Ising network of six spins with a staggered mode

With Pauli matrices X, Y, Z, and no cut-off on the quanta, whose energy is the unit,
H = h + a†a + gV(a + a†), g = 0.4,
h = X₁ + X₂ + X₃ + X₄ + X₅ + X₆ + Z₁Z₂ + Z₁Z₃ + Z₁Z₄ + Z₂Z₃ + Z₂Z₅ + Z₂Z₆ + Z₃Z₄ + Z₄Z₅ + Z₄Z₆ + Z₅Z₆,
V = Z₁ − Z₂ − Z₃ − Z₄ + Z₅ + Z₆.
Enclose the lowest energy E.

Bounds are rounded outwards (lower ones down, upper ones up). Gaps come from the printed numbers.

h has the lowest level −8.092. With |A|² = A†A, dropping |a + gV|² leaves h − 0.16V² ≥ −11.172, where
V² = 6 − 2(Z₁Z₂ + Z₁Z₃ + Z₁Z₄ − Z₁Z₅ − Z₁Z₆ − Z₂Z₃ − Z₂Z₄ + Z₂Z₅ + Z₂Z₆ − Z₃Z₄ + Z₃Z₅ + Z₃Z₆ + Z₄Z₅ + Z₄Z₆ − Z₅Z₆).
The bound ignores the commutators
C = [h, V] = −2i(Y₁ − Y₂ − Y₃ − Y₄ + Y₅ + Y₆),
D = [V, C] = −4(X₁ + X₂ + X₃ + X₄ + X₅ + X₆),
C†C = 24 − 8(Y₁Y₂ + Y₁Y₃ + Y₁Y₄ − Y₁Y₅ − Y₁Y₆ − Y₂Y₃ − Y₂Y₄ + Y₂Y₅ + Y₂Y₆ − Y₃Y₄ + Y₃Y₅ + Y₃Y₆ + Y₄Y₅ + Y₄Y₆ − Y₅Y₆).

Eigenstates have ⟨[H, Va]⟩ = ⟨(C − V)a − gV²⟩ = 0. Adding cg times this and its adjoint turns the square into |a + g(1 − c)V − gcC|², and leaves h − g²[(1 + c²)V² − c(1 − c)D + c²C†C]. Its lowest level, a lower bound on E for any c, is at least −11.129 at c = 0.03, −11.111 at 0.05, −11.098 at 0.1, −11.137 at 0.15 and −11.230 at 0.2 (near the best of eleven values tried, 20 ms in all). For c = 0.1 the operator is
h − 0.1616V² + 0.0144D − 0.0016C†C = −1.008 + 0.9424(X₁ + X₂ + X₃ + X₄ + X₅ + X₆) + 0.0128(Y₁Y₂ + Y₁Y₃ + Y₁Y₄ − Y₁Y₅ − Y₁Y₆ − Y₂Y₃ − Y₂Y₄ + Y₂Y₅ + Y₂Y₆ − Y₃Y₄ + Y₃Y₅ + Y₃Y₆ + Y₄Y₅ + Y₄Y₆ − Y₅Y₆) + 1.3232(Z₁Z₂ + Z₁Z₃ + Z₁Z₄ + Z₂Z₅ + Z₂Z₆ + Z₄Z₅ + Z₄Z₆) − 0.3232(Z₁Z₅ + Z₁Z₆ + Z₂Z₄ − Z₃Z₅ − Z₃Z₆) + 0.6768(Z₂Z₃ + Z₃Z₄ + Z₅Z₆).

The adiabatic bound works with the coordinate q = (a + a†)/2 instead. The zero-point energy of an oscillator of frequency κ gives a†a ≥ (1 − κ²)q² − (1 − κ)/2, and what is left can be minimized at each q. The lowest level of h + 0.8qV is concave in q, so it lies above its chords, and its slope is at most 4.8 in size. At q = 0, ±0.4, …, ±2.8 it is at least −8.093, −9.081, −10.342, −11.742, −13.276, −14.922, −16.647, −18.425. With κ = 0.05 the worst piece is −6.297 − 4.3125q + 0.9975q² − 0.475, at q ≈ 2.162, so E ≥ −11.434. A finer and wider grid gives −11.426 at κ = 0.05, and a coherent state at q = 2.1 gives E ≤ −10.936.

Ritz gives −9.006 with 1 quantum, −9.589 with 2, −10.302 with 4, −10.870 with 8 and −10.98232 with 16. From below, E ≥ x if every 64×64 pivot Fₙ = h + n − x − (n + 1)g²VFₙ₊₁⁻¹V is positive, where a completed square shows Fₙ ≥ n/2 for large n. With that and Ritz at 39 quanta, E is in [−10.9824609, −10.9824608] (0.2 s). Relative to the shift from h's level (≈ 2.89) the gaps are 6.6% (square), 4.0% (commutator) and 15% (adiabatic).

uncertified means | h | V² | D | C†C
lowest level at c = 0 | −6.74 | 27.67 | 10.66 | 18.09
at c = 0.1 | −6.60 | 28.53 | 9.95 | 19.40
Ritz state, with ⟨a†a⟩ ≈ 4.5 | −6.41 | 29.29 | 9.15 | 23.53

As g varies, with the lower bounds on the left:
g | square | commutator (c) | adiabatic (κ) | E | coherent state
0.1 | −8.218 | −8.205 (0.15) | −8.346 (0.7) | [−8.183, −8.182] | −8.106
0.2 | −8.634 | −8.586 (0.15) | −8.847 (0.35) | [−8.514, −8.513] | −8.444
0.3 | −9.498 | −9.419 (0.15) | −9.712 (0.15) | [−9.301, −9.300] | −9.246
0.4 | −11.172 | −11.098 (0.1) | −11.426 (0.05) | [−10.983, −10.982] | −10.936
0.6 | −17.625 | −17.589 (0.05) | −18.025 (0) | [−17.533, −17.532] | −17.523
0.8 | −27.441 | −27.417 (0.02) | −27.881 (0) | [−27.384, −27.383] | −27.379